Lehmann's bounds on two ¹A₁ levels of Li₂H⁵⁺ (equilateral triangle, R = 2 bohr)

Two electrons move in the continuum around fixed nuclei: Li(1), Li(2) and H form an equilateral triangle of side R, where R = 2. In atomic units Ĥ = h₁ + h₂ + 1/r₁₂, with h = −∇²/2 − 3/r_Li(1) − 3/r_Li(2) − 1/r_H. Energies omit the nuclear repulsion, 2·3/2 + 9/2 = 7.5. The point group is C2v, with Li(1) at (0, 1.00, −0.25), Li(2) at (0, −1.00, −0.25) and H at (0, 0, 1.48). In the sector ¹A₁ (totally symmetric), the levels are E₀ ≤ E₁ ≤ …, with each multiplet counted once. Enclose the lowest few together.

Energy bounds are rounded outwards (lower ones and ρ down, upper ones up), and certified gaps are rounded up. The height above E₀ and its percentage come from the printed bounds.

The states of h below −2.01 are counted by the eigenvalues above 1 of its Birman–Schwinger kernel. Expanding that in 1518 Sturmians, with a bound on the rest, shows that eigenvalue number 12 is at most 0.967, so there are only 11: 5×a₁ + 3×b₂ + 2×b₁ + a₂. Gaussian orbitals |i⟩ approximate those, and 4×a₁ + b₁ + 3×b₂ + a₂ more allow for correlation. Bounds on their residuals prove h ≥ Σ eᵢ|i⟩⟨i| − 2.01(1 − P), where P projects on all 20. These are the main ones used below, with their radius about the centre of charge, their mean inverse distance from each kind of centre (which shows where they sit) and their e:

orbital | √⟨r²⟩ | ⟨1/r_Li(1)⟩ | ⟨1/r_H⟩ | e
1a₁ | 1.12 | 1.70 | 0.52 | −6.623
1b₂ | 1.16 | 1.80 | 0.50 | −6.419
2a₁ | 1.36 | 0.77 | 1.07 | −3.631
3a₁ | 1.45 | 0.84 | 0.50 | −3.205
4a₁ | 2.1 | 0.62 | 0.50 | −2.683
2b₂ | 1.9 | 0.66 | 0.61 | −2.616
5a₁ | 2.1 | 0.55 | 0.83 | −2.278

Without repulsion a configuration has its bare energy, the sum of its e. A state with an electron outside P is only known to lie above −6.623 − 2.01 = −8.633, a ceiling on every bound from these orbitals. Bazley's projection restores part of the repulsion: by Cauchy–Schwarz, 1/r₁₂ is at least the operator that is (Q r₁₂ Q)⁻¹ on a set Q of configurations and 0 elsewhere, so that replacement lowers every level.

Alone in Q, a configuration is lifted by 1/⟨r₁₂⟩, which is less than its true ⟨1/r₁₂⟩, while the others stay at their bare energies. The lowest few are:

sector | configuration | bare | ⟨r₁₂⟩ | bare + 1/⟨r₁₂⟩ | ⟨1/r₁₂⟩
¹A₁ | (1a₁)² | −6.623 − 6.623 = −13.246 | 1.359 | −12.51 | 1.17
¹A₁ | (1b₂)² | −6.419 − 6.419 = −12.838 | 1.396 | −12.12 | 1.23
¹A₁ | 1a₁ 2a₁ | −6.623 − 3.631 = −10.254 | 1.689 | −9.66 | 0.784
¹A₁ | 1a₁ 3a₁ | −6.623 − 3.205 = −9.828 | 1.580 | −9.20 | 0.872
¹A₁ | 1a₁ 4a₁ | −6.623 − 2.683 = −9.306 | 2.136 | −8.84 | 0.635
¹A₁ | 1b₂ 2b₂ | −6.419 − 2.616 = −9.035 | 2.035 | −8.54 | 0.677
¹A₁ | 1a₁ 5a₁ | −6.623 − 2.278 = −8.901 | 2.249 | −8.46 | 0.555

That projection supplies a ρ ≤ Eₙ. Take the lowest n Ritz functions ψ of K correlated Gaussians, with upper bounds λ and residuals r = (Ĥ − λ)ψ. If their matrix of (Ĥ − x)(Ĥ − ρ) has k negative eigenvalues, then at least k levels lie between x and ρ, so Eₙ₋ₖ > x. That is Lehmann's bound. Even with half its kinetic energy, h is certified to stay above −12.9. So with T the electrons' kinetic energy and any s > 0, Ĥ + c ≥ (T + s)/2 for c = 25.8 + s/2. Dividing the product by Ĥ + c gives a weighted bound, in which (ρ + c)μ takes the place of ‖r‖² when x is near λ, for a certified μ ≥ 2⟨r|(T + s)⁻¹|r⟩. For comparison, "one by one" estimates the gap from applying that to single functions from the top down, each taking as its ρ the better of the result for the level above and Bazley's bound on it.

¹A₁ has 9·10/2 (a₁⊗a₁) + 6·7/2 (b₂⊗b₂) + 3·4/2 (b₁⊗b₁) + 2·3/2 (a₂⊗a₂) = 75 configurations. With Q made from the lowest orbitals:

orbitals | size of Q | E₀ ≥ | E₁ ≥ | E₂ ≥
1 | 1 | −12.838 | −12.510 | −10.254
2 | 2 | −12.588 | −11.637 | −10.254
3 | 4 | −12.587 | −11.619 | −9.828
4 | 7 | −12.583 | −11.600 | −9.639
6 | 12 | −12.576 | −11.594 | −9.635
11 | 25 | −12.575 | −11.568 | −9.619
15 | 45 | −12.570 | −11.532 | −9.595
20 | 75 | −12.563 | −11.446 | −9.582

Take n = 2, ρ = −9.582, s = 5 and c = 28.3. In brackets is each Ritz value's gap to its weighted lower bound, with both rounded outwards:

K | λ₀ | λ₁ | seconds
8 | −12.484 (0.868) | −11.255 (0.784) | 0.1
16 | −12.547 (0.070) | −11.280 (0.242) | 0.3
32 | −12.551 (0.012) | −11.289 (0.034) | 0.8
64 | −12.5523 (0.0017) | −11.2909 (0.0039) | 2.9
128 | −12.55243 (0.00014) | −11.29108 (0.00043) | 11
256 | −12.552443 (0.000022) | −11.291100 (0.000062) | 43

At K = 256, the certified gaps compare with the estimates from the matrix's diagonal alone:

level | ‖r‖²/(ρ − λ) | unweighted gap | μ(ρ + c)/(ρ − λ) | weighted gap | one by one
E₀ | 0.460/2.970443 ≈ 0.15 | 0.16 | 3.32×10⁻⁶·18.718/2.970443 ≈ 2.1×10⁻⁵ | 0.000022 | 4.5×10⁻⁵
E₁ | 0.375/1.709100 ≈ 0.22 | 0.22 | 5.53×10⁻⁶·18.718/1.709100 ≈ 6.1×10⁻⁵ | 0.000062 | 6.1×10⁻⁵

level | leading configurations (uncertified) | best enclosure | height above E₀
E₀ | (1a₁)² 66%, (1b₂)² 33% | [−12.552465, −12.552443] | —
E₁ | (1b₂)² 64%, (1a₁)² 32% | [−11.291162, −11.291100] | [1.261281, 1.261365] (±0.0033%)